Anharmonic zero-point energy of CuCl₂⁻

In dimensionless normal coordinates q ∈ ℝ⁴, without rotational and Coriolis terms, model CuCl₂⁻ by H = Σωᵢ(pᵢ² + qᵢ²)/2 + V₃ + V₄ + 0.008Σqᵢ⁶, with pᵢ = −i∂ᵢ. In cm⁻¹, ω₁ = 382 (Cu–Cl stretch), ω₂ = 279 (Cu–Cl stretch), ω₃ = 106 (bend) and ω₄ = 106 (bend), and

V₃ = −39q₁²q₂ − 9.6q₂³ + 9.7(q₂q₃² + q₂q₄²),
V₄ = 0.87q₁⁴ + 3.4q₁²q₂² − 2.5(q₁²q₃² + q₁²q₄²) + 0.45q₂⁴ − 1.5(q₂²q₃² + q₂²q₄²) + 0.1(q₃⁴ + q₄⁴) + 0.21q₃²q₄².

These are the leading terms, rounded, of a fit to B3LYP/def2-TZVPPD gradients, and the sextic wall is added by hand. Bound the lowest eigenvalue E. All claims are about this model, not about experiment.

Bounds, including any figure marked "at least", are rounded outwards (lower ones down, upper ones up), and the threshold for t is rounded up. Widths and percentages come from the printed numbers.

The wall is needed. Without it, the potential along q = t(0, −1, 1, 0) is 192.5t² − 0.1t³ − 0.95t⁴, negative beyond t = 14.2, so a wave packet moved out there has arbitrarily low energy.

The harmonic ground state has energy 436.5, plus ¾(0.87 + 0.45 + 0.2) + ¼(3.4 − 5 − 3 + 0.21) = 0.0425 from V₄ and 0.06 from the wall. So E ≤ 436.6025. At second order, V₃'s mean slopes lower this by 24.2²/558 = 1.050, and its three-quantum states by 0.543 (0.365 from q₁²q₂). The result, 435.010, is no bound.

For polynomials Wᵢ(q), ‖(∂ᵢ + Wᵢ)ψ‖² ≥ 0 says that pᵢ² ≥ ∂ᵢWᵢ − Wᵢ². So E ≥ L if the potential plus Σωᵢ(∂ᵢWᵢ − Wᵢ²)/2 − L is a sum of squares. A semidefinite program finds W and Gram matrices of sizes 10, 6, 6, 2, 6, 2, 2 and 1, which are then made exact and checked. The slack is the distance from L to the best upper bound, 435.021, relative to the 1.58 by which the harmonic state lies above that.

terms in Wᵢ | coefficients | L | slack | time
linear | 5 | 230.8 | 12900% | 200 ms
linear, and qᵢ², qᵢ³ | 10 | 397.6 | 2370% | 100 ms
any quadratic (without qᵢ³) | 12 | 345.5 | 5670% | 200 ms
cubic in qᵢ and one other mode | 28 | 434.80 | 14% | 100 ms
any cubic | 28 | 434.80 | 14% | 100 ms

Ritz's method gives E ≤ 435.555 with up to 2 quanta (15 states), 435.023 with up to 4 quanta (70 states) and 435.021 with up to 6 quanta (210 states). Up to 14 quanta change none of these digits.

The last certificate's largest terms are

W₁ ≈ 0.9988q₁ − 0.0732q₁q₂ − 0.0034q₁q₃² − 0.0034q₁q₄² + 0.0021q₁q₂²
W₂ ≈ 0.9982q₂ − 0.0683 − 0.0389q₁² − 0.0343q₂² + 0.0185q₃²
W₃ ≈ 0.9948q₃ + 0.0428q₂q₃ − 0.0096q₁²q₃ − 0.0065q₂²q₃ + 0.0007q₃³
W₄ ≈ 0.9948q₄ + 0.0428q₂q₄ − 0.0096q₁²q₄ − 0.0065q₂²q₄ + 0.0007q₄³

To first order, −39q₁²q₂ calls for 2·(−39)/1043 = −0.075 as the coefficient of q₁q₂ in W₁; the optimum has −0.073. The dual program is a relaxation: it minimizes the energy over moments of q that obey just these inequalities. The next table gives the fall in L when one Wᵢ alone is kept linear, and uncertified moments for linear W / cubic W / the best Ritz state.

mode | loss | ⟨q⟩ | ⟨q²⟩ | ⟨q⁴⟩
1 (382) | 64 | 0 | 1.197 / 0.505 / 0.504 | 108.32 / 0.65 / 0.76
2 (279) | 16 | 0.045 / 0.087 / 0.086 | 0.685 / 0.513 / 0.512 | 35.25 / 0.70 / 0.79
3 (106) | 0.12 | 0 | 1.076 / 0.505 / 0.504 | 87.64 / 0.78 / 0.76
4 (106) | 0.12 | 0 | 1.076 / 0.505 / 0.504 | 87.64 / 0.78 / 0.76

Of the first row's slack, the second row (one-mode terms) removes 82%, and the fourth (those and pairs of modes) 99.89%. For this model of CuCl₂⁻, 434.80 ≤ E ≤ 435.021, a width of 0.051% of E. The harmonic value 436.5 is too high by at least 1.4, and the second-order one is not excluded. With the wall raised from 0.008, the same methods give [434.97, 435.15] (width 0.18) at 0.024 and [435.28, 435.58] (width 0.30) at 0.08.

Gaps and ratios use the printed bounds unless stated. Intermediate decimals and uncertified values are each rounded from full precision. The final lower bound is the row 'any cubic', and needs its whole certificate, not just the terms printed.